Electrons at fillings 1/5, 3/8 and 4/5 of graphene's N = 2 Landau level, with softened Coulomb repulsion

Spin-polarized electrons on the infinite plane are confined to graphene's N = 2 Landau level, with ν particles per flux quantum. Lengths are in magnetic lengths ℓ, and energies in e²/ℓ. The Coulomb law is softened over a length 1.5. The pair potential is v(r) = 1/√(r² + 2.25), with transform v̂(k) = 2π exp(−1.5k)/k. The level's form factor is F = 1 − (3/4)x + (1/16)x², with x = k². We bound ε, the least interaction energy per particle less the uniform mean field, in this projected model.

Bounds are rounded outwards: lower ones and their terms down, and upper ones (the trial states' energies) up. Gaps and percentages come from the printed numbers.

The guiding centres Rⱼ have a structure factor s = ⟨|Σⱼ exp(ik·Rⱼ)|²⟩/N ≥ 0, averaged over angles and without the mean density's peak. Write x = k² and [f] = ∫s f exp(−x/2) dx. A particle has on average aₘ = 2ν − 2(−1)ᵐ + [Lₘ] ≥ 0 partners of relative angular momentum m, with Laguerre's Lₘ(x). The statistics make aₘ = 0 for even m. Pairs of holes can't be negative in number either, so aₘ ≥ 8 − 4/ν for odd m. With U = (1 − (3/4)x + (1/16)x²)² v̂/(4π), ε = ε₀ + [U]/2, where ε₀ = −½∫U exp(−x/2) dx = −0.184754, rounded down. Since s ≥ 0, any W ≤ U has [W] ≤ [U]. A certificate is a W whose moment the constraints bound from below. Interval arithmetic proves each inequality for all x > 0.

Those are the pair constraints. For three-fermion operators O, ⟨O†O + OO†⟩ ≥ 0 gives matrix conditions on the same unknowns. T2 is for a pair with odd m and a hole with angular momentum j about it, up to some m + j. Its diagonal is aₘ/4 + [ψ] ≥ 1, where ψ = 2(i!/(i + l)!) xˡ Lᵢ⁽ˡ⁾(x)² exp(−x/2), i = min(m, j) and l = |m − j|. T1 is for three particles, up to some total angular momentum, and starts with 3a₁ + a₃ ≥ 16 − 16/(3ν).

ν = 1/5.
W = 0.01262L₀ + 0.00665L₁ + 0.00622L₂ + 0.00503L₃ + 0.00315L₄ + 0.00158L₅ + 0.00058L₆ + 0.00015L₇ = 0.03598 − 0.05921x + 0.06786x²/2 − 0.05028x³/6 + 0.025x⁴/24 − 0.00821x⁵/120 + 0.00163x⁶/720 − 0.00015x⁷/5040 ≤ U

x | 0.5 | 1 | 1.5 | 2 | 5.1 | 7 | 11.5 | 15
U | 0.1005 | 0.0109 | 0.00002 | 0.0026 | 0.0108 | 0.0050 | 0.0004 | 0.0056
W | 0.0139 | 0.0033 | 4×10⁻⁶ | 0.0009 | 0.0107 | 0.0027 | −5×10⁻⁶ | −0.0179

So [W] = 0.01832 − 0.07196ν + 0.00665a₁ + 0.00503a₃ + 0.00158a₅ + 0.00015a₇, and ε ≥ −0.18476 + 0.00196 = −0.18280.

ν = 3/8.
W = 0.001532L₀ + 0.000894L₂ + 0.000905L₃ + 0.000329L₄ − 0.000092L₆ = 0.003568 − 0.005267x + 0.004203x²/2 − 0.000381x³/6 − 0.001051x⁴/24 + 0.000552x⁵/120 − 0.000092x⁶/720 ≤ U

x | 0.5 | 1 | 1.5 | 2 | 4 | 7 | 10 | 15.7
U | 0.1005 | 0.0109 | 0.00002 | 0.0026 | 0.0124 | 0.0050 | 0.0001 | 0.0071
W | 0.0014 | 0.0003 | −7×10⁻⁶ | 0.0004 | 0.0050 | 0.0050 | −0.0081 | 0.0068

So [W] = 0.003516 − 0.007136ν + 0.000905a₃, and ε ≥ −0.18476 + 0.00042 = −0.18434.

ν = 4/5. Use the first certificate again.

So [W] = 0.000982 + 0.00665(a₁ − 3) + 0.00503(a₃ − 3) + 0.00158(a₅ − 3) + 0.00015(a₇ − 3), and ε ≥ −0.184754 + 0.000491 = −0.184263.

Upper bounds come from Hartree–Fock states. Uniform occupation gives νε₀, and each density wave adds its direct energy less its exchange.

State | ν = 1/5 | ν = 3/8 | ν = 4/5
uniform occupation | −0.0369 | −0.0692 | −0.14780
stripes | −0.1548 (period 6.2) | −0.1676 (period 5.7) | −0.17727 (period 6.2)
triangular Wigner crystal | −0.1721 | −0.1713 | −0.18159 (of holes)
triangular crystal of 2-particle bubbles | −0.1584 | −0.1737 | −0.17818 (of holes)
triangular crystal of 3-particle bubbles | −0.1277 | −0.1694 | −0.17050 (of holes)
triangular crystal of 4-particle bubbles | – | −0.1593 | –

Optimized lower bounds follow, first from the pair constraints up to a given m, and last with one group of them left out.

Constraints | ν = 1/5 | ν = 3/8 | ν = 4/5 | Time
s ≥ 0 alone | −0.1848 | −0.1848 | −0.18476 | –
m ≤ 1 | −0.1848 | −0.1848 | −0.18476 | 0.03 s
m ≤ 3 | −0.1844 | −0.1847 | −0.18466 | 0.07 s
m ≤ 5 | −0.1832 | −0.1844 | −0.18436 | 0.08 s
m ≤ 7 | −0.1828 | −0.1844 | −0.18426 | 0.08 s
m ≤ 11 | −0.1828 | −0.1844 | −0.18425 | 0.09 s
m ≤ 15 | −0.1827 | −0.1843 | −0.18423 | 0.1 s
m ≤ 19 | −0.1826 | −0.1843 | −0.18421 | 0.2 s
pairs and T1 to 15 | −0.1826 | −0.1841 | −0.18421 | 0.3 s
pairs and T2 to 4 | −0.1826 | −0.1842 | −0.18421 | 0.2 s
pairs and T2 to 10 | −0.1824 | −0.1835 | −0.18415 | 0.7 s
pairs and T1 to 15 and T2 to 16 | −0.1818 | −0.1827 | −0.18402 | 1.2 s
m ≤ 19 without the statistics' zeros | −0.1827 | −0.1844 | −0.18423 | –
m ≤ 19 without aₘ ≥ 0 | −0.1848 | −0.1848 | −0.18421 | –
m ≤ 19 without hole pairs | – | – | −0.18476 | –

With gaps relative to the best trial state's gain over uniform occupation:
At ν = 1/5, −0.1818 ≤ ε ≤ −0.1721 (7.2%); T1 and T2 close 7.6% of the gap that pairs leave.
At ν = 3/8, −0.1827 ≤ ε ≤ −0.1737 (8.6%); T1 and T2 close 15% of the gap that pairs leave.
At ν = 4/5, −0.18402 ≤ ε ≤ −0.18159 (7.2%); T1 and T2 close 7.3% of the gap that pairs leave.

The first amplitudes at the relaxations' optima are uncertified, and 0 means under 0.0005.

m | 1 | 3 | 5 | 7
pseudopotential Vₘ | 0.305 | 0.254 | 0.214 | 0.185
ν = 1/5: aₘ with pair constraints | 0 | 0 | 0 | 0.83
with T1 and T2 | 0 | 0 | 0.40 | 0.96
in the best trial state | 0.01 | 0.17 | 0.71 | 1.38
ν = 3/8: aₘ with pair constraints | 1.15 | 0 | 0.48 | 5.40
with T1 and T2 | 1.04 | 0.47 | 1.43 | 1.60
in the best trial state | 1.09 | 0.67 | 1.47 | 1.92
ν = 4/5: aₘ with pair constraints | 3.00 | 3.00 | 3.00 | 3.21
with T1 and T2 | 3.00 | 3.00 | 3.10 | 3.24
in the best trial state | 3.00 | 3.04 | 3.18 | 3.35